H beside a point charge of −0.25 at a separation of 2: a lower bound from the local energy, built term by term

An electron moves around two fixed point charges on the z axis: A, of charge 1, at z = −1, and B, of charge −0.25, at z = 1. Its distances are a from A and b from B. E is the ground-state energy. In atomic units, without the constant Coulomb energy between A and B,
  H = −∇²/2 + V, with V = 1/(4b) − 1/a.
A large variational calculation gives E ≈ −0.385962 (computed), and the continuum starts at 0. The task is to prove a lower bound without a basis set.

The configurations are |a − b| ≤ 2 ≤ a + b. Let c = (a² + b² − 4)/(2ab), the cosine of the angle between the directions to A and B. The lowest state is unique and has no nodes, so it is a function of a and b. With Δ = ∇²,
  |∇a|² = 1, |∇b|² = 1, ∇a·∇b = c, Δa = 2/a, Δb = 2/b.

The local energy of φ = exp(−S) is
  W = Hφ/φ = V + ΔS/2 − |∇S|²/2.
For any state ψ of this form, integration by parts gives ⟨ψ|H − W|ψ⟩ = ∫|∇ψ − ψ∇φ/φ|²/2 ≥ 0, so E ≥ inf W (Barta's inequality). Here S must be finite inside the region. It may have cusps, but no kink across a surface, which would add a delta function to W. W is concave in the coefficients of S, so optimizing them is a convex problem with one constraint for each configuration, and only a few constraints are active. Adding a multiple of f to S changes W at the rate Δf/2 − ∇S·∇f. It can raise the best bound by at most its coefficient times the sum of these rates, weighted by the active constraints' Lagrange multipliers. Limits are for ε → 0⁺. Where W diverges, the constraint is that its leading coefficient is not negative, and the rates are those of that coefficient. The rates use the printed coefficients. Multipliers and optimized values are only computed. The multipliers add up to 1, apart from those where W diverges, and negligible ones are left out. “Proved” means that W ≥ the bound, with its denominators cleared, was verified rigorously for all configurations by Bernstein subdivision. Proved bounds are rounded down, and the gaps and their percentages come from the bounds and E as printed.

Start with S = αa + βb, for which
  W = (α − 1)/a + (4β + 1)/(4b) − α²/2 − β²/2 − αβc.
With β = −0.07 and α = 1.01, E ≥ −0.446 is proved, which leaves a gap of 0.060 to the computed E.
At the optimum, the active constraints are:
  (1) a = 1/ε + 2, b = 1/ε (far away, on the axis, on the side of B): W → −α²/2 − αβ − β²/2, multiplier 0.64
  (2) a = 0.36, b = 1.64 (between A and B, on the side of A): W = −α²/2 + αβ − β²/2 + 25α/9 + 25β/41 − 3875/1476, multiplier 0.36
Constraint (2) lies on a = 1 + 0.5ℓ, b = 1 − 0.5ℓ for some ℓ, where
  W = −(α − β)²/2 + 2(α − 1)/(2 + ℓ) + (4β + 1)/(2(2 − ℓ)).

Each new term comes from a scan of simple ones, with constants sized from the variational wave function. Every candidate in turn is added, with all the coefficients roughly optimized, and one is picked by how much of the gap it closes, with a penalty for a long Δf. The other candidates shown are sampled afterwards, favouring those that gain, but leaving out any that beat it or nearly tie. Pairs of the candidates shown are tried too, though some may be skipped. A pair is kept only if it looks clearly better than those tried that include the term picked and have no tiny coefficient. The search also tries dropping a term that it added earlier, or changing any constant in it. These tries are reported only when they are adopted.

Round 1. About 45 candidates are tried for a term γf, including these:
  f = a/(1 + b), Δf = 2/(a(1 + b)) − 2a/(b(1 + b)²) − 2c/(1 + b)² + 2a/(1 + b)³.
  f = b/(5 + a), Δf = 2/(b(5 + a)) − 2b/(a(5 + a)²) − 2c/(5 + a)² + 2b/(5 + a)³.
  f = a², Δf = 6. It makes ε²W → −2γ² at a = 1/ε + 2, b = 1/ε, so γ = 0.
  f = a/(3 + b), Δf = 2/(a(3 + b)) − 2a/(b(3 + b)²) − 2c/(3 + b)² + 2a/(3 + b)³.
  f = ab/(2 + ab), Δf = −2(8 − 6a² − 4ab − 6b² + a³b + ab³)/(ab(2 + ab)³).
With all the coefficients optimized again:
  f | rates at (1), (2) | weighted sum | best γ | bound
  a/(1 + b) | 0, 0.72 | 0.26 | 0.096 | −0.419
  b/(5 + a) | 0, 0.26 | 0.094 | 0.59 | −0.396
  a/(3 + b) | 0, 0.39 | 0.14 | 0.38 | −0.394
  ab/(2 + ab) | 0, 0.52 | 0.19 | 0.16 | −0.418
Keep a/(3 + b), so that S = αa + βb + γa/(3 + b).
With γ = 0.4, β = −0.046 and α = 0.926, E ≥ −0.3938 is proved, which leaves a gap of 0.0078.
At the optimum, the active constraints are:
  (1) a = 1.22, b = 2.51 (on the side of A): multiplier 0.91
  (2) a = 0.39, b = 1.61 (between A and B, on the side of A): multiplier 0.09

Round 2. About 45 candidates are tried for a term δf, including these:
  f = b²/(3 + b), Δf = 6/(3 + b) − 6b/(3 + b)² + 2b²/(3 + b)³.
  f = (a − b)⁴, Δf = 8(a − b)³/a − 8(a − b)³/b + 24(1 − c)(a − b)².
  f = ln(5 − a + b), Δf = −2/(a(5 − a + b)) + 2/(b(5 − a + b)) + 2(c − 1)/(5 − a + b)².
  f = (a − b)³, Δf = −6a²/b + 30a + 6b²/a − 30b − 12ac + 12bc.
With all the coefficients optimized again:
  f | rates at (1), (2) | weighted sum | best δ | bound
  b²/(3 + b) | −0.057, 1.1 | 0.047 | 0.046 | −0.3923
  (a − b)⁴ | 7.5, 37 | 10 | 0.00019 | −0.3921
  ln(5 − a + b) | −0.012, −0.021 | −0.013 | −0.40 | −0.3887
  (a − b)³ | −2.9, −15 | −4.0 | −0.00067 | −0.3914
Keep ln(5 − a + b), so that S = αa + βb + γa/(3 + b) + δ ln(5 − a + b).
With δ = −0.4, γ = 0.38, β = 0.0087 and α = 0.867, E ≥ −0.3888 is proved, which leaves a gap of 0.0028.
At the optimum, the active constraints are:
  (1) a = 1.2, b = 3.2 (on the axis, on the side of A): multiplier 0.76
  (2) a = 0.75, b = 1.25 (between A and B, on the side of A): multiplier 0.24
  (3) a = ε, b = 2 + ε (at A): εW → α + γ/5 − δ/7 − 1, multiplier 0.021
Constraint (1) lies on a = b − 2, where
  W = (28β + 4δ + 7)/(28b) + γ/((3 + b)(b − 2)) − γ(b − 2)/(b(3 + b)²) − γ/(3 + b)² + γ(b − 2)/(3 + b)³ + (7α − δ − 7)/(7(b − 2)) − (α + β + γ/(3 + b) − γ(b − 2)/(3 + b)²)²/2.

Round 3. About 45 candidates are tried for a term ηf, including these:
  f = ln(1 + b), Δf = 2/(b(1 + b)) − 1/(1 + b)².
  f = ln(5 + a + b), Δf = 2/(a(5 + a + b)) + 2/(b(5 + a + b)) − 2(1 + c)/(5 + a + b)².
  f = b/(5 + a).
  f = (a − b)², Δf = 12 − 4a/b − 4b/a − 4c.
The rates are left out, because not all their weighted sums are reliable.
With all the coefficients optimized again:
  f | best η | bound
  ln(1 + b) | 0.024 | −0.38787
  ln(5 + a + b) | 0.36 | −0.38777
  b/(5 + a) | 0.071 | −0.38835
  (a − b)² | −0.0030 | −0.38816
Keep ln(5 + a + b), so that S = αa + βb + γa/(3 + b) + δ ln(5 − a + b) + η ln(5 + a + b).
With η = 0.36, δ = −0.8, γ = 0, β = 0.0136 and α = 0.8343, E ≥ −0.38781 is proved, which leaves a gap of 0.0018.
At the optimum, the active constraints are:
  (1) a = 1.14, b = 3.14 (on the axis, on the side of A): multiplier 0.43
  (2) a = 1.9, b = 2.4 (on the side of A): multiplier 0.41
  (3) a = 0.75, b = 1.25 (between A and B, on the side of A): multiplier 0.16
  (4) a = ε, b = 2 + ε (at A): εW → α + γ/5 − δ/7 + η/7 − 1, multiplier 0.16

Round 4. The term a/(3 + b) now adds little, as the others alone can reach −0.38777.
Drop it, so that S = αa + βb + δ ln(5 − a + b) + η ln(5 + a + b).
With η = 0.36, δ = −0.8, β = 0.0136 and α = 0.8343, E ≥ −0.38781 is proved, which leaves a gap of 0.0018.
At the optimum, the active constraints are:
  (1) a = 1.14, b = 3.14 (on the axis, on the side of A): multiplier 0.52
  (2) a = 1.9, b = 2.4 (on the side of A): multiplier 0.3
  (3) a = 0.75, b = 1.25 (between A and B, on the side of A): multiplier 0.18
  (4) a = ε, b = 2 + ε (at A): εW → α − δ/7 + η/7 − 1, multiplier 0.12

Round 5. About 40 candidates are tried for a term γf, including these:
  f = ln(1 + a + b), Δf = 2/(a(1 + a + b)) + 2/(b(1 + a + b)) − 2(1 + c)/(1 + a + b)².
  f = b²/(1 + b), Δf = 6/(1 + b) − 6b/(1 + b)² + 2b²/(1 + b)³.
  f = b²/(3 + b).
  f = (a − b)².
With all the coefficients optimized again:
  f | rates at (1), (2), (3), (4) | weighted sum | best γ | bound
  ln(1 + a + b) | −0.196, −0.156, 0.711, 0.333 | 0.019 | 0.055 | −0.38686
  b²/(1 + b) | −0.558, −0.0567, 1.62, 0 | −0.016 | no gain (meaning under about 1% of what is left to gain)
  b²/(3 + b) | −0.423, −0.00498, 1.08, 0 | −0.027 | no gain
  (a − b)² | −2.23, 1.17, 5.69, −4 | −0.26 | −0.0032 | −0.38709
Keep ln(1 + a + b), so that S = αa + βb + δ ln(5 − a + b) + η ln(5 + a + b) + γ ln(1 + a + b).
With γ = 0.055, η = 0.142, δ = −0.82, β = 0.0298 and α = 0.8444, E ≥ −0.3869 is proved, which leaves a gap of 0.00094.
At the optimum, the active constraints are:
  (1) a = 2.4, b = 2.9 (on the side of A): multiplier 0.59
  (2) a = 1.02, b = 1.52 (on the side of A): multiplier 0.26
  (3) a = 0.27, b = 2.27 (on the axis, on the side of A): multiplier 0.12
  (4) a = 1.6, b = 3.6 (on the axis, on the side of A): multiplier 0.03

Round 6. About 40 candidates are tried for a term ζf, including these:
  f = a². It makes ε²W → −2ζ² at a = 1/ε + 2, b = 1/ε, so ζ = 0.
  f = (a − b)⁶, Δf = 12(a − b)⁵/a − 12(a − b)⁵/b + 60(1 − c)(a − b)⁴.
  f = ab, Δf = 2a/b + 2b/a + 2c. It makes ε²W → −2ζ² at a = 1/ε + 2, b = 1/ε, so ζ = 0.
  f = (a − b)².
With all the coefficients optimized again:
  f | rates at (1), (2), (3), (4) | weighted sum | best ζ | bound
  (a − b)⁶ | 0.55, 2.5, −630, −67 | −77 | −0.0000060 | −0.38660
  (a − b)² | 0.77, 3.4, −13, −1.4 | −0.26 | −0.0032 | −0.38618
Keep (a − b)², so that S = αa + βb + δ ln(5 − a + b) + η ln(5 + a + b) + γ ln(1 + a + b) + ζ(a − b)².
With ζ = −0.0032, γ = 0.055, η = 0.14, δ = −1.093, β = 0.08061 and α = 0.793, E ≥ −0.3862 is proved, which leaves a gap of 0.00024.

In all, S = 0.793a + 0.08061b − 1.093 ln(5 − a + b) + 0.14 ln(5 + a + b) + 0.055 ln(1 + a + b) − 0.0032(a − b)²
gives E ≥ −0.3862. The gap is 0.40% of the first one, and 0.062% of the binding energy. Optimized, all the terms give −0.38618, and leaving out one that was added earlier would give:
  without ln(5 − a + b): −0.3893
  without ln(5 + a + b): −0.38794
  without ln(1 + a + b): −0.38709